Lowest level of a polyomino of 18 squares with free, hard and attractive walls

· A B · · ·
· C D E · ·
· F G H I ·
J K L M N O
· P Q R · ·

In the union of these 18 unit squares, a particle has the energy ∫|∇ψ|² + ∮αψ², so that ∂ψ/∂n + αψ = 0 on the boundary. Here α = −1 along the bottom of J, the left of ACF and the bottom of NO; α = ∞ (hard, ψ = 0) along the bottom of PQR, the top of AB and the top of E; and α = 0 (free, or Neumann) on every other wall. Bound the lowest eigenvalue λ, in the continuum, and decide its sign. How does λ respond to a change of one wall?

Bounds are rounded outwards (lower ones down, upper ones up). Gaps come from the printed numbers.

Along a straight run of squares, the energy per unit probability is at least the lowest level of an interval with the same length and end coefficients.

direction | runs | length | α at the ends | level ≥
along x | AB | 2 | −1, 0 | −1.067
along x | CDE | 3 | −1, 0 | −1.010
along x | FGHI | 4 | −1, 0 | −1.002
along x | JKLMNO | 6 | 0, 0 | 0
along x | PQR | 3 | 0, 0 | 0
along y | ACFKP, BDGLQ | 5 | ∞, ∞ | 0.394
along y | EHMR | 4 | ∞, ∞ | 0.616
along y | IN | 2 | −1, 0 | −1.067
along y | J, O | 1 | −1, 0 | −1.440

No square's two runs are cheaper than I's, so slicing gives λ ≥ −2.069.

From above, try a piecewise bilinear ψ with these corner values:

 ·  0  0  0  ·  ·  ·
 ·  0  0  0  0  ·  ·
 ·  1  0  1  2  3  ·
 0  0  0  1  3  7 11
 1  0  0  1  4 16 20
 ·  0  0  0  0  ·  ·

Summed over A to R, ∫|∇ψ|² = (0 + 0 + 4 + 4 + 16 + 4 + 6 + 16 + 84 + 4 + 0 + 6 + 40 + 598 + 582 + 0 + 4 + 60)/6 = 238 and ∫ψ² = (0 + 0 + 4 + 4 + 28 + 4 + 12 + 118 + 546 + 4 + 0 + 12 + 202 + 2308 + 6852 + 0 + 4 + 84)/36 = 1697/6. The integral of ψ² is 1315/3 where α = −1. So λ ≤ −1202/1697 ≤ −0.7083.

Hersch's method gives each shared edge its own number p, and adds p∫ψ² over that edge to the energy on one side and −p∫ψ² on the other, which changes nothing in total. Each square then separates into intervals with these Robin coefficients at their ends (α at walls), and λ is at least the lowest square's level. The table gives each interval's two coefficients and its ground state, with rounded constants and coordinates measured within the square, and adds up the exact levels, each rounded down.

square | x ends: ground state | y ends: ground state | level ≥
A | (−1, 0.4): cosh(1.11(1−x) + 0.38) | (−0.9, ∞): sin(0.542(1−y)) | −1.228 + 0.294 = −0.934
B | (−0.4, 0): cosh(0.678(1−x)) | (−1.15, ∞): sinh(0.681(1−y)) | −0.460 − 0.464 = −0.924
C | (−1, 0.16): cosh(1.16(1−x) + 0.14) | (−0.21, 0.9): cos(0.637y + 0.32) | −1.348 + 0.405 = −0.943
D | (−0.16, −0.42): cosh(0.794x − 0.20) | (−0.7, 1.15): sinh(0.556(1−y) + 0.53) | −0.630 − 0.310 = −0.940
E | (0.42, 0): cos(0.606(1−x)) | (−1.4, ∞): sinh(1.14(1−y)) | 0.367 − 1.301 = −0.934
F | (−1, −0.11): cosh(1.23(1−x) − 0.090) | (0.4, 0.21): cos(0.757y − 0.49) | −1.510 + 0.572 = −0.938
G | (0.11, −1.05): cosh(1.22x + 0.091) | (−0.01, 0.7): cos(0.742y + 0.013) | −1.479 + 0.551 = −0.928
H | (1.05, −0.85): sinh(0.807x + 1.0) | (−0.73, 1.4): sinh(0.537(1−y) + 0.40) | −0.651 − 0.289 = −0.940
I | (0.85, 0): cos(0.810(1−x)) | (−1.07, 0): cosh(1.26(1−y)) | 0.655 − 1.583 = −0.928
J | (0, 0.6): cos(0.705x) | (−1, 0): cosh(1.20(1−y)) | 0.497 − 1.440 = −0.943
K | (−0.6, −0.43): cosh(1.07(1−x) − 0.43) | (1.07, −0.4): sin(0.444y + 0.39) | −1.136 + 0.197 = −0.939
L | (0.43, −1.09): cosh(1.19x + 0.38) | (0.55, 0.01): cos(0.689y − 0.67) | −1.414 + 0.474 = −0.940
M | (1.09, −1.63): cosh(1.65x + 0.79) | (1.56, 0.73): cos(1.35y − 0.86) | −2.739 + 1.827 = −0.912
N | (1.63, −0.6): sin(0.197x + 0.12) | (−1, 1.07): sinh(0.989(1−y) + 1.6) | 0.038 − 0.979 = −0.941
O | (0.6, 0): cos(0.705(1−x)) | (−1, 0): cosh(1.20(1−y)) | 0.497 − 1.440 = −0.943
P | (0, −0.59): cosh(0.852x) | (∞, −1.07): sinh(0.461y) | −0.727 − 0.213 = −0.940
Q | (0.59, −1.41): cosh(1.47x + 0.42) | (∞, −0.55): sin(1.11y) | −2.175 + 1.234 = −0.941
R | (1.41, 0): cos(0.969(1−x)) | (∞, −1.56): sinh(1.37y) | 0.938 − 1.881 = −0.943

Hence λ ≥ −0.943, set by C, J, O and R. Subdividing tightens this. Each row below uses the optimal p on its grid for the lower bound, and Rayleigh–Ritz with piecewise biquadratic functions for the upper one. The best trial state's kinetic energy is 1.02. Graded parts grow as 1:3:5:… from both ends.

parts per side | numbers p | functions | lower | upper | gap/kinetic energy | time
1 | 25 | 80 | −0.941 | −0.889 | 5.1% | 10 ms
2 equal | 122 | 306 | −0.921 | −0.897 | 2.4% | 20 ms
4 graded | 532 | 1190 | −0.9080 | −0.9018 | 0.61% | 60 ms
8 graded | 2216 | 4686 | −0.9043 | −0.9025 | 0.18% | 0.2 s
16 graded | 9040 | 18590 | −0.90313 | −0.90270 | 0.042% | 1.2 s

The attraction pulls λ below zero, which the bilinear trial state is the first to prove.

With a single wall changed, the same two methods give these enclosures of λ, for seven of the 16 walls.

wall | α | lower | upper
top of AB | ∞ → 0 | −0.9063 | −0.9054
bottom of PQR | ∞ → 0 | −0.9124 | −0.9116
top of E | ∞ → 0 | −0.9050 | −0.9042
bottom of J | −1 → 0 | −0.9032 | −0.9023
left of ACF | −1 → 0 | −0.9029 | −0.9020
bottom of NO | −1 → 0 | −0.5476 | −0.5458
top of J | 0 → ∞ | −0.9030 | −0.9022